Enclosing the natural occupation numbers of [CH₂CHCHCHCHCHCH₂]⁻

C₇H₉⁻ is the planar all-trans zigzag CH₂–CH–CH–CH–CH–CH–CH₂, numbered 1 to 7 in that order. Its chain bonds lie in the yz plane at ±30° to +y, with the even atoms towards +z, and all its angles are 120°. Its bonds, and their symmetric copies, are C1–C2 = 1.38, C2–C3 = 1.43, C3–C4 = 1.41 and C–H = 1.09 Å. Ĥ is the Coulomb Hamiltonian of 8 π electrons (44 more are frozen) in 7 orbitals: π₁² π₂² π₃² π₄² of Hartree–Fock (RHF) in cc-pVDZ, and the 3 virtual π combinations closest to the STO-3G space. Its rounded integrals define a finite-basis problem, not the continuum one. Energies are in mEh, with totals counted from E(RHF) = −270.234 Eh. The Fock levels are π₁ −287 (23% on C4), π₂ −238 (23% each on C2 and C6), π₃ −152 (24% each on C1 and C7), π₄ −23 (30% each on C3 and C5), π₅ 383 (30% on C4), π₆ 509 (27% each on C2 and C6) and π₇ 594 (26% on C4). Percentages are uncertified weights of orbitals on atoms and, below, of vectors in excitations i → a of the RHF determinant (only the largest are listed).

ψ is the lowest of 254 ¹A₁ states (in C₂v), and n₁ ≥ … ≥ n₇ are the eigenvalues of its spin-summed one-electron density matrix. Given sharp floors L under its energy and β under the next level, bound them from the energies E and occupations of trial states φ: Ritz vectors in the Hartree–Fock determinant's Krylov spaces. Bounds are rounded outwards. Widths are taken from the printed bounds; other table entries, intermediate steps and diagnostics use unrounded values.

As an exception, sums of occupations come from their rounded bounds. The margin (±) from Weyl's inequality is rounded up.

The second ¹A₁ level (36% π₄ → π₆), rounded down, is β = 227. A verified Cholesky factorization of Ĥ − β plus a rank-one term proves that only ψ lies below it (this step needs the whole matrix, and is not timed below). A converged Temple bound gives L ≈ −59.314. By Eckart, the angle between φ and ψ has sin²θ ≤ (E − L)/(β − L). Half of any orbital's occupation is a probability, sin²α, and no measurement separates two states by more than their angle, so α moves by at most θ. By min–max this holds for each n_k.

Krylov 4 lies 0.45663 above L, so θ ≤ arcsin √(0.45663/286.314) ≈ 0.03995. Its n₅ = 0.0663 has α = 0.1831, so ψ's lies between 2 sin²(0.1831 − θ) and 2 sin²(0.1831 + θ), in [0.040, 0.098]. Its n₄ = 1.9496 has α = 1.4114, so ψ's lies between 2 sin²(1.4114 − θ) and 2 sin²(1.4114 + θ), in [1.921, 1.972]. Weyl's inequality with the trace distance gives only n₅ = 0.0663 ± 0.0799, which does not even prove it positive. The last column divides by the uncertified true n₅ = 0.0699.
φ | dimension | ms to find φ | E − L | θ ≤ | true θ (uncertified) | n₄ of φ | of ψ | n₅ of φ | of ψ | width/n₅
RHF | 1 | <0.1 | 59.3 | 0.473 | 0.28 | 2 | [1.585, 2] | 0 | [0, 0.415] | 5.9
Krylov 2 | 2 | 1 | 6.01 | 0.146 | 0.095 | 1.9666 | [1.852, 2] | 0.0420 | [0, 0.165] | 2.4
Krylov 4 | 4 | 2 | 0.457 | 0.0400 | 0.032 | 1.9496 | [1.921, 1.972] | 0.0663 | [0.040, 0.098] | 0.83
Krylov 6 | 6 | 2 | 0.0437 | 0.0124 | 0.0089 | 1.9490 | [1.940, 1.957] | 0.0697 | [0.060, 0.080] | 0.29
Krylov 8 | 8 | 2 | 0.00338 | 0.00344 | 0.0027 | 1.9495 | [1.9473, 1.9517] | 0.0695 | [0.0670, 0.0721] | 0.073
Krylov 12 | 12 | 3 | 4.45×10⁻⁵ | 0.000395 | 0.00030 | 1.9495 | [1.94922, 1.94973] | 0.0699 | [0.06962, 0.07021] | 0.0084

With Krylov 12's θ ≤ 0.000395:
occupation | φ's natural orbital | in φ | α | in ψ
n₁ | 94% π₁ | 1.97582 | 1.46062 | [1.97564, 1.97600]
n₂ | 60% π₂ | 1.97412 | 1.45680 | [1.97394, 1.97431]
n₃ | 94% π₃ | 1.94956 | 1.41132 | [1.94931, 1.94982]
n₄ | 60% π₄ | 1.94947 | 1.41117 | [1.94922, 1.94973]
n₅ | 99% π₅ | 0.06991 | 0.18807 | [0.06962, 0.07021]
n₆ | 100% π₆ | 0.04797 | 0.15549 | [0.04772, 0.04821]
n₇ | 100% π₇ | 0.03314 | 0.12908 | [0.03293, 0.03335]

The weak occupations, from n₅ on, add up to [0.1502, 0.1518], while 8 less the others gives [0.1501, 0.1519]. Between 0.02 and 1.98, a common rule for choosing active orbitals, lie n₁ to n₇, and provably no others. Lowering L by 0.1 would widen n₅ to [0.056, 0.085], by 1 to [0.033, 0.120] and by 10 to [0, 0.266].